6 + 1 + 4 unequal charges on the sphere S² with the Riesz repulsion 1/r²

11 classical particles lie on the unit sphere in ℝ³: 6 of kind A with charge q = 1, 1 of kind B with charge q = 2 and 4 of kind C with charge q = 3. A pair at chord distance r has the energy qq′ times 1/r². Enclose the lowest total energy E₀.

Bounds are rounded outwards (lower ones down, upper ones up). Unless stated otherwise, gaps come from the printed bounds, and shares of the gap are rounded so that they add up.

With t = x·y = 1 − r²/2, two unit charges have f(t) = 1/(2 − 2t). The zonal polynomials of S² are P₁ = t, P₂ = (3t² − 1)/2, P₃ = (5t³ − 3t)/2, P₄ = (35t⁴ − 30t² + 3)/8, … By the addition theorem, Σ_ij z_i z_j P_k(t_ij) ≥ 0 for any weights z.

First take z = q. Then any h = Σ c_k P_k ≤ f with c₁, c₂, … ≥ 0 gives E₀ ≥ [400c₀ − 46h(1)]/2, as Σq = 20 and Σq² = 46. That is the Delsarte–Yudin problem for M = 200/23 ≈ 8.696 equal particles. If their low multipoles vanished, a particle's partners would have Σ t^j = M⟨t^j⟩ − 1, with the uniform average ⟨t^j⟩, that is −1, 1.8986, −1, 0.7391, … The best h of degree m touches f at the nodes t of their Gauss or Radau rule, with weights w, and proves 23 Σ w f. The table uses the unrounded t and w.
m | t (w) | f(t) | lower bound
1 | −0.130 (7.7) | 0.4425 | 78.3
2 | −1 (1.79), 0.134 (5.9) | 0.2500, 0.5775 | 88.71
3 | −0.699 (3.19), 0.274 (4.5) | 0.2942, 0.6883 | 92.90

A single h touches f at the same t for all pairs, whatever their charges. Instead give pairs of the kinds a and b their own h_ab = c_ab + Σ G_k[a, b] P_k ≤ f. If the matrices G_k are positive semidefinite, each multipole term T_k = ½ Σ_ij q_i q_j G_k[a_i, a_j] P_k(t_ij) is nonnegative, and E is a constant plus Σ_pairs qq′(f − h_ab) + Σ T_k. A certificate of degree 3, checked in interval arithmetic, is
h_AA = 0.748 + 0.999 P₁ + 0.709 P₂ + 0.376 P₃
h_AB = 0.7301 + 0.878 P₁ + 0.56 P₂ + 0.238 P₃
h_AC = 0.7067 + 0.789 P₁ + 0.457 P₂ + 0.166 P₃
h_BC = 0.6744 + 0.694 P₁ + 0.361 P₂ + 0.105 P₃
h_CC = 0.6469 + 0.624 P₁ + 0.295 P₂ + 0.074 P₃
The lone B has no pair of its own, and G_k[B, B] = 0.774, 0.444, 0.152. The G_k pass an exact positivity test, with determinants 1.7×10⁻⁶, 5.2×10⁻⁷, 3.6×10⁻⁷. The constant is qq′c_ab for each pair, less ½q² Σ_k G_k[a, a] for each particle:
E₀ ≥ 15 × 0.748 + 12 × 0.7301 + 72 × 0.7067 + 24 × 0.6744 + 54 × 0.6469 − 3 × 2.084 − 2 × 1.37 − 18 × 0.993 = 95.1158.

Semidefinite programs give the best certificates. The middle columns are the dual optimum's nearest shell with at least 0.05 partners, as t (partners), and are uncertified.
degree | A around A | A around B | A around C | B around C | C around C | lower bound | seconds
1 | 0.008 (5) | −0.045 (6) | −0.098 (6) | −0.156 (1) | −0.215 (3) | 78.6 | 0.06
2 | 0.333 (3.87) | 0.257 (2.68) | 0.181 (4.89) | 0.088 (1) | −0.005 (2.04) | 89.70 | 0.09
3 | 0.547 (2.42) | 0.445 (3.02) | 0.341 (3.62) | 0.205 (0.65) | 0.069 (1.86) | 95.16 | 0.1
4 | 0.617 (1.71) | 0.489 (2.5) | 0.367 (3.72) | 0.199 (0.69) | 0.04 (1.77) | 96.036 | 0.2
5 | 0.604 (1.44) | 0.472 (2.99) | 0.386 (3.72) | 0.202 (0.6) | 0.072 (1.56) | 96.218 | 0.2
9 | 0.587 (1.36) | 0.48 (2.92) | 0.39 (3.8) | 0.232 (0.55) | 0.103 (1.31) | 96.320 | 0.4
16 | 0.587 (1.36) | 0.48 (2.93) | 0.391 (3.79) | 0.231 (0.55) | 0.103 (1.31) | 96.321 | 0.8

The best of 800 numerical descents (point group C1) has its nearest pairs in these ranges (up to four in a row).
pairs | t (partners) | energy of all such pairs
A around A | 0.66 to 0.61 (1.67), 0.03 (0.33), −0.03 (0.33), −0.15 to −0.16 (0.67) | 10.763
A around B | 0.53 (1), 0.44 (1), −0.3 (1), −0.65 (1) | 6.388
A around C | 0.45 to 0.35 (3), 0.25 (0.25), 0.19 (0.25), −0.37 to −0.39 (1) | 43.133
B around C | 0.29 (0.25), 0.2 to 0.15 (0.5), −0.67 (0.25) | 13.284
C around C | 0.13 to 0.12 (1), 0.05 (0.5), −0.66 to −0.67 (1), −0.73 (0.5) | 23.057
So 96.321 ≤ E₀ ≤ 96.625. Relative to the upper bound, the gap is 3.9% with a single h of degree 3, and with matrices 19% at degree 1, 7.2% at 2, 1.5% at 3, 0.61% at 4, 0.42% at 5, 0.32% at 9 and 0.31% at 16.

From unrounded values, the last gap comes from f − h on AC pairs (23%), f − h on AA pairs (18%), T₅ (12%), T₁ (11%) and other terms, each no larger (36% in all). In the degree-16 certificate, the top eigenvectors of G₁, G₂, …, times the charges, weight a C 2.25, 1.77, 1.2, 0.49, −0.45 times as much as an A, against the charge ratio 3.